Can H₁₁¹⁰⁺ as a centred tetrahedron with a larger concentric octahedron hold together at any size?

Nucleus 1 (charge 1) is at the origin; nuclei 2–5 (charge 1) are 0.8a from the origin along (1,1,1), (1,−1,−1), (−1,1,−1) and (−1,−1,1); nuclei 6–11 (charge 1) are 1.2a from the origin along ±x, ±y and ±z. They are held fixed. An electron in ℝ³, at distances r₁, …, r₁₁ from them, has H = −½Δ − 1/r₁ − … − 1/r₁₁ in atomic units. Does its ground energy E(a), plus the nuclear repulsion, ever fall below hydrogen's −0.5? If the charges are multiplied by t, below which t* does some size fall under the scaled atom's −0.5t²?

Bounds are rounded outwards (lower ones down, upper ones up), with coefficients of −1/a² rounded up and sizes after "up to" rounded down. The gap comes from the printed bounds.

The point group Td makes the sites within {2–5} and {6–11} equivalent. The repulsion is u/a with u = 4/0.8 + 12/0.986 + 6/1.2 + 6/1.31 + 12/1.70 + 12/1.79 + 3/2.4, which with exact distances is between 41.8 and 41.9. So H₁₁¹⁰⁺ can be bound only where B = a(−0.5 − E) exceeds u.

Large a. For any vector field F, ‖∇ψ + Fψ‖² ≥ 0 shows that E is above the least value of W = potential + ½div F − ½F². Take F radial, of size Z(1 − r²/(0.4a)²), within 0.4a of each nucleus Z, and zero elsewhere. There the other charges Z′, at distances xa, attract by at most Φ/a + Gr/a², with Φ = Σ Z′/x and G = Σ Z′/(x(x − 0.4)). So W ≥ −Z²/2 − Φ/a − Gr/a² + (Z²r²/2 − 2Zr)/(0.4a)². Minimizing over r leaves −Z²/2 − Φ/a − (2 + 0.16G/Z)²/(0.32a²). Outside, W is harmonic, and it jumps up on leaving a sphere, so it is no lower. With exact distances and Φ and G rounded up, E is above the least of these:
site 1: Φ = 4/0.8 + 6/1.2 ≈ 10 and G = 4/(0.8×0.4) + 6/(1.2×0.8) ≈ 18.75, giving −0.5 − 10/a − 78.2/a²;
site 2: Φ = 1/0.8 + 3/0.986 + 3/1.31 + 3/1.79 ≈ 8.28 and G = 1/(0.8×0.4) + 3/(0.986×0.586) + 3/(1.31×0.906) + 3/(1.79×1.39) ≈ 12.07, giving −0.5 − 8.28/a − 48.3/a²;
site 6: Φ = 2/0.986 + 1/1.2 + 4/1.70 + 2/1.79 + 1/2.4 ≈ 6.76 and G = 2/(0.986×0.586) + 1/(1.2×0.8) + 4/(1.70×1.30) + 2/(1.79×1.39) + 1/(2.4×2) ≈ 7.35, giving −0.5 − 6.76/a − 31.6/a².

Small a. E rises with a (Lieb–Simon) from the united atom's −60.5, so B ≤ u up to a = 41.8/60 ≥ 0.69. Birman–Schwinger floors carry that on. They keep 2 shells of Sturmians a site, and overstate the attraction by giving all later shells the next one's strength, 1/3:
E(0.69) ≥ −13.7 covers a ≤ 41.8/13.2, so up to 3.1.
From 3.1 on, the large-a formula gives B ≤ 35.3 ≤ 41.8. So no size of this H₁₁¹⁰⁺ is bound. With 1 shell the steps only get to 2.3. It takes one step with 2 shells (10 ms) and one step with 3 shells (20 ms).

Charges times t, at size a/t, have t² times the energy and t³ times the repulsion, so t* = sup B/u. (Below it the cluster beats one atom and bare nuclei, though it may still break up in other ways.) The floors below use 17 shells, or where starred Neumann bracketing with a sphere around each nucleus. Between rows E rises, and a²E lies above its chord, being a minimum of functions linear in a. That gives a ceiling on B throughout the stretch from the row before. The last column, from Gaussians, is uncertified.
a | E ≥ | B ≤ | B ≤, throughout | B ≈
0.6 | −14.30 | 8.3 | 8.6 | 8.3
1.2 | −8.278 | 9.4 | 9.4 | 9.3
1.8 | −5.907 | 9.8 | 9.8 | 9.7
2.4 | −4.630 | 10.0 | 10.0 | 9.9
3 | −3.832 | 10.0 | 10.0 | 10.0
3.6 | −3.287 | 10.1 | 10.1 | 10.0
4.8 | −2.595 | 10.1 | 10.1 | 10.0
6 | −2.179 | 10.1 | 10.1 | 10.0
7.2 | −1.906 | 10.2 | 10.2 | 10.0
9.6 | −1.579 | 10.4 | 10.4 | 10.0
12 | −1.403 | 10.9 | 10.9 | 10.0
14.4 | −1.307 | 11.7 | 11.7 | 10.0
18 | −1.243 | 13.4 | 13.4 | 10.0
24 | −1.036* | 12.9 | 13.4 | 10.0
Beyond 24, the large-a formula gives B ≤ 13.3. At a = 3.6 a Sturmian trial function has E ≤ −3.28, so B reaches 10. The ceiling 13.4 comes from 18 ≤ a ≤ 24, where B is really about 10.0, so most of the slack there is in the floors. So 10/41.9 ≤ t* ≤ 13.4/41.8, or t* is in [0.238, 0.321], a gap of 35% of the lower end.